7 to 39 fermions held together by a power-law potential

N identical fermions move in the three-dimensional continuum at zero total momentum, with H = Σpᵢ²/2m + Σv(rᵢⱼ) over all pairs and v(r) = √r. Units are ħ = m = 1. They have two spin states. Bound the bottom E of the spectrum when these hold 4 + 3, 7 + 7 or 20 + 19 particles.

Bounds are rounded outwards (lower ones down, upper ones up), with each boson energy in the summary rounded up. Gaps come from the printed numbers.

Pairs. At zero total momentum H is the sum over pairs of ap² + v with a = 2/N (Hall–Post), so an even pair is above that operator's lowest even level, and an odd pair above its lowest odd one. Even pairs outnumber odd ones by at most Σ(column − row) over the Young diagram whose columns are the spin populations.
Stars. H is also half the sum, over each choice of a central particle, of the others moving independently around it in ap² + v with a = 1/(N − 1) (Lévy-Leblond). They must fill its levels by Pauli's rule. Let Fₙ be the sum of the lowest n states; labels such as 1p count the levels within a partial wave. A spin state with n particles then contributes [(N − n)Fₙ + nFₙ₋₁]/2.
Upper bounds come from determinants of oscillator orbitals, the lowest being exp(−r²/2s), filled in the order x, y, z, xx, xy, xz, yy, …. With Q quanta, their internal kinetic energy is (Q + (3/2)(N − 1))/2s, and their potential energy is a sum of Talmi integrals Iₖ, the means of v in the densities r²ᵏ exp(−r²/2s). As v is concave in r², any tangent α + λr² lies above it, and that solvable problem bounds E from the same side (envelope theory).

N = 4 + 3. At a = 2/7 the even and odd levels are at least 1.427 and 1.790. The diagram gives −6, so on average at least 13.5 of the 21 pairs are odd, and E ≥ 7.5 × 1.427 + 13.5 × 1.790 ≥ 34.86. At a = 1/6 the lowest states are at or above 1.281 (1s) and 1.607 (1p ×3), so E ≥ 1.5 F₄ + 4 F₃ + 1.5 F₂ = 1.5 × 6.102 + 4 × 4.495 + 1.5 × 2.888 ≥ 31.46. The determinant has Q = 5 and ⟨H⟩ = 7/s + 6I₀ + (25/2)I₁ + (5/2)I₂. At s = 0.963, I₀, I₁, … ≈ 1.2217, 1.4253, 1.5678, so ⟨H⟩ ≈ 7.27 + 29.07 and E ≤ 36.34. The tangent at r = 2.08 has α ≈ 1.0817 and λ ≈ 0.083338, so E ≤ 21α + 14√(14λ) ≤ 37.84.

N = 7 + 7. At a = 1/7 the even and odd levels are at least 1.242 and 1.558. The diagram gives −35, so at least 63 of the 91 pairs are odd, and E ≥ 28 × 1.242 + 63 × 1.558 ≥ 132.9. At a = 1/13 the lowest states are at or above 1.097 (1s), 1.377 (1p ×3), 1.527 (2s) and 1.591 (1d ×5), so E ≥ 7 F₇ + 7 F₆ = 7 × 9.937 + 7 × 8.346 ≥ 127.9. The determinant has Q = 18 and ⟨H⟩ = 18.75/s + (1129/64)I₀ + (821/16)I₁ − (113/32)I₂ + (329/16)I₃ + (321/64)I₄. At s = 0.629, I₀, I₁, … ≈ 1.098298, 1.281348, 1.409483, 1.510160, 1.594058, so ⟨H⟩ ≈ 29.809 + 119.194 and E ≤ 149.1. The tangent at r = 1.86 has α ≈ 1.023 and λ ≈ 0.09855, so E ≤ 91α + 37.5√(28λ) ≤ 155.4.

N = 20 + 19. At a = 2/39 the even and odd levels are at least 1.012 and 1.270. The diagram gives −342, so on average at least 541.5 of the 741 pairs are odd, and E ≥ 199.5 × 1.012 + 541.5 × 1.270 ≥ 889.5. At a = 1/38 the lowest states are at or above 0.885 (1s), 1.111 (1p ×3), 1.232 (2s), 1.283 (1d ×5), 1.378 (2p ×3) and 1.427 (1f ×7), so E ≥ 9.5 F₂₀ + 20 F₁₉ + 9.5 F₁₈ = 9.5 × 25.988 + 20 × 24.561 + 9.5 × 23.134 ≥ 957.8. The determinant has Q = 87 and ⟨H⟩ ≈ 72/s + 1166.7 s^(1/4). At s = 0.327, ⟨H⟩ ≈ 220.2 + 882.3 and E ≤ 1102.5. The tangent at r = 1.54 has α ≈ 0.9307 and λ ≈ 0.1308, so E ≤ 741α + 144√(78λ) ≤ 1149.7.

Summary. The first bound puts every pair in the even level. The gap is between the best lower bound and the upper one, relative to the trial state's kinetic energy.
N | no Pauli rule | parity | stars | upper bound | gap
4 + 3 | 29.96 | 34.86 | 31.46 | 36.34 | 20% (parity)
7 + 7 | 113.0 | 132.9 | 127.9 | 149.1 | 54% (parity)
20 + 19 | 749.8 | 889.5 | 957.8 | 1102.5 | 66% (stars)
Subtracting the energy of a Gaussian state of as many bosons proves that antisymmetry costs at least 34.86 − 30.11 = 4.75 for N = 7, 132.9 − 113.6 = 19.3 for N = 14 and 957.8 − 753.4 = 204.4 for N = 39.